Is there a gap in a qubit chain with the moves 0101 ↔ 1001, 0110 ↔ 1010 ↔ 1100 and 1011 ↔ 1110?

Each site of an infinite chain has the states |0⟩, |1⟩, and H = Σhᵢ, where hᵢ acts on 4 consecutive sites as P₁ + P₂ + P₃ + P₄, with orthogonal projectors on
P₁: |0101⟩ − 3|1001⟩
P₂: 2|0110⟩ − |1010⟩ − |1100⟩
P₃: 2|1011⟩ − |1110⟩
P₄: the span of |0001⟩, |0010⟩, |0011⟩
Bound Δ, the infimum of the positive spectrum over all finite defects and domain walls between zero-energy states.

All bounds are rounded outwards (lower ones down, upper ones up). The percentage width comes from the printed bounds, as does the percentage after “at least”, which is rounded down.

The moves conserve the count N(1). Up to period 3, the repeating patterns on which no term acts are 0 and 1.

Upper bounds. H maps a finite defect in such patterns only to other shapes and positions of it, and any positive level among these is at least Δ (z is the Bloch phase per step, tried at ±1). A search of hundreds of defects for low levels gave these examples:
- …000 11 000…, …000 101 000… and …000 1001 000… form a closed class, which travels in steps of 1. On it 30H = [[85−10z−10z⁻¹,−10+5z⁻¹,0], [−10+5z,68,−9], [0,−9,117]]. At z = 1 the lowest level is at most 2.024, a root of 60x³ − 500x² + 1325x − 1131.
- …000 111… cannot move. On it H = 2.
- …111 0 111… only hops, in steps of 2. On it 5H = 5 − 2z − 2z⁻¹. At z = 1 this is 1/5.
- …111 01111011 000… reaches more than 1000 shapes. Keeping 3, 10, 40, 200, 1000 of them, always adding the narrowest neighbour (widths up to 8, 8, 8, 9, 12), and minimizing ⟨H²⟩/⟨H⟩, which ignores zero modes, gives Δ ≤ 2.65, 0.297, 0.0797, 0.0495, 0.0216.

On 5 sites, h₁+h₂ splits the strings on which it acts into connected classes. Those with the lowest nonzero levels are:
00101 01001: [[11,−3], [−3,9]]/10, characteristic polynomial 10x² − 20x + 9, eigenvalues (10 − √10)/10, (10 + √10)/10
00110 01010 01100 10010 10100 11000: [[50,−10,−10,0,0,0], [−10,8,5,−9,0,0], [−10,5,25,0,−10,−10], [0,−9,0,57,0,0], [0,0,−10,0,5,5], [0,0,−10,0,5,5]]/30, characteristic polynomial x(x − 1)(180x⁴ − 720x³ + 775x² − 110x + 1), eigenvalues 0, 0.00976, 0.155, 1, 1.84, …
01011 01110 10011: [[9,−4,−3], [−4,2,0], [−3,0,19]]/10, characteristic polynomial (x − 1)(50x² − 100x + 1), eigenvalues (10 − 7√2)/10, 1, (10 + 7√2)/10
10110 11010 11100: [[44,−10,−22], [−10,5,5], [−22,5,11]]/30, characteristic polynomial x(6x² − 12x + 1), eigenvalues 0, (6 − √30)/6, (6 + √30)/6

On 7 sites, h₁+h₂+h₃+h₄ has these lowest classes:
the 12 strings connected to 0000110: eigenvalues 0, 0.00986, 0.160, 1, 1.09, …
the 19 strings connected to 0010110: eigenvalues 0.00805, 0.0267, 0.0855, 0.157, …
the 21 strings connected to 0011011: eigenvalues 0.0127, 0.0493, 0.0763, 0.129, …
0101111 0111011 0111110 1001111: [[9,−4,0,−3], [−4,10,−4,0], [0,−4,2,0], [−3,0,0,19]]/10, characteristic polynomial 250x⁴ − 1000x³ + 1215x² − 430x + 1, eigenvalues 0.00234, 0.620, 1.38, 2.00
0110111 0111101 1010111 1011101 1100111 1101101 1110101 1111001: [[22,−6,−5,0,−5,0,0,0], [−6,3,0,0,0,0,0,0], [−5,0,16,−6,−2,0,0,0], [0,0,−6,15,0,0,−6,0], [−5,0,−2,0,31,0,0,0], [0,0,0,0,0,22,−5,−11], [0,0,0,−6,0,−5,7,−2], [0,0,0,0,0,−11,−2,19]]/15, eigenvalues 0.0468, 0.0831, 0.594, 0.868, …
1011011 1011110 1101011 1101110 1110011 1110110 1111010 1111100: [[68,−12,−10,0,−22,0,0,0], [−12,30,0,0,0,−12,0,0], [−10,0,32,−12,−4,0,0,0], [0,0,−12,30,0,0,−12,0], [−22,0,−4,0,68,0,0,0], [0,−12,0,0,0,50,−10,−22], [0,0,0,−12,0,−10,11,5], [0,0,0,0,0,−22,5,11]]/30, eigenvalues 0.00476, 0.0720, 0.676, 0.810, …

Lower bounds. Let εₘ be the least nonzero level of m consecutive terms with open ends. Terms more than 3 apart commute, so their products are ≥ 0, and ‖h‖ ≤ 1. Squaring the block and adding its translates, as Knabe did, then gives Δ ≥ (mεₘ − 3²)/(m − 3), which no length below makes positive. More flexibly, a semidefinite program makes Σᵢⱼhᵢhⱼ/(m − |i − j|) − γΣhᵢ/m + Y⊗1 − 1⊗Y ≥ 0 on the block, where Y acts on the excited states of m − 1 terms, within each class of strings that they connect. Over all translates Y cancels and only distant products are missing, so H² ≥ γH and Δ ≥ γ.
m | largest matrix | εₘ ≥ | in the class of | unknowns in Y | γ | seconds
4 | 21 | 0.00234 | 0101111 | 166 | fails (≈ −0.93) | 0.09
5 | 45 | 0.00234 | 01011111 | 708 | fails (≈ −0.017) | 0.3
6 | 82 | 0.000572 | 010111111 | 2912 | 0.00832 | 8
7 | 159 | 0.000572 | 0101111111 | – | not run | 0.09
8 | 306 | 0.000142 | 01011111111 | – | not run | 0.3

What mattered at m = 6. Each version of that inequality is limited by a worst block state (uncertified), whose products at distance 0, 1, … add up to about the best γ, in units of its energy. With Y = 0 it has 1, <1, 33, 11, 2, 53% of its energy on successive terms, whereas Y forces equal shares.
version | % of its energy in the leading parts of h | products by distance | γ
Y = 0 | P₃: 81, P₂: 12, P₄: 6, P₁: 1 | 1.000, 0.346, −0.722, −1.566, 0.004, 0.052 | none
no products beyond distance 3 | P₂: 50, P₃: 26, P₄: 12, P₁: 12 | 1.000, −0.472, −0.468, −0.200 | none
full | P₂: 46, P₃: 28, P₁: 14, P₄: 12 | 1.0000, −0.4135, −0.4983, −0.1808, 0.0889, 0.0120 | 0.00832

So 0.00832 ≤ Δ ≤ 0.0216, a width of 61% of the upper bound. The level ε₈ ≤ 0.000143, with 48, 50, ≈0, 2, ≈0, <1, ≈0, <1% of its energy on successive terms, lies at least 98% below Δ: the ends put it inside the bulk gap.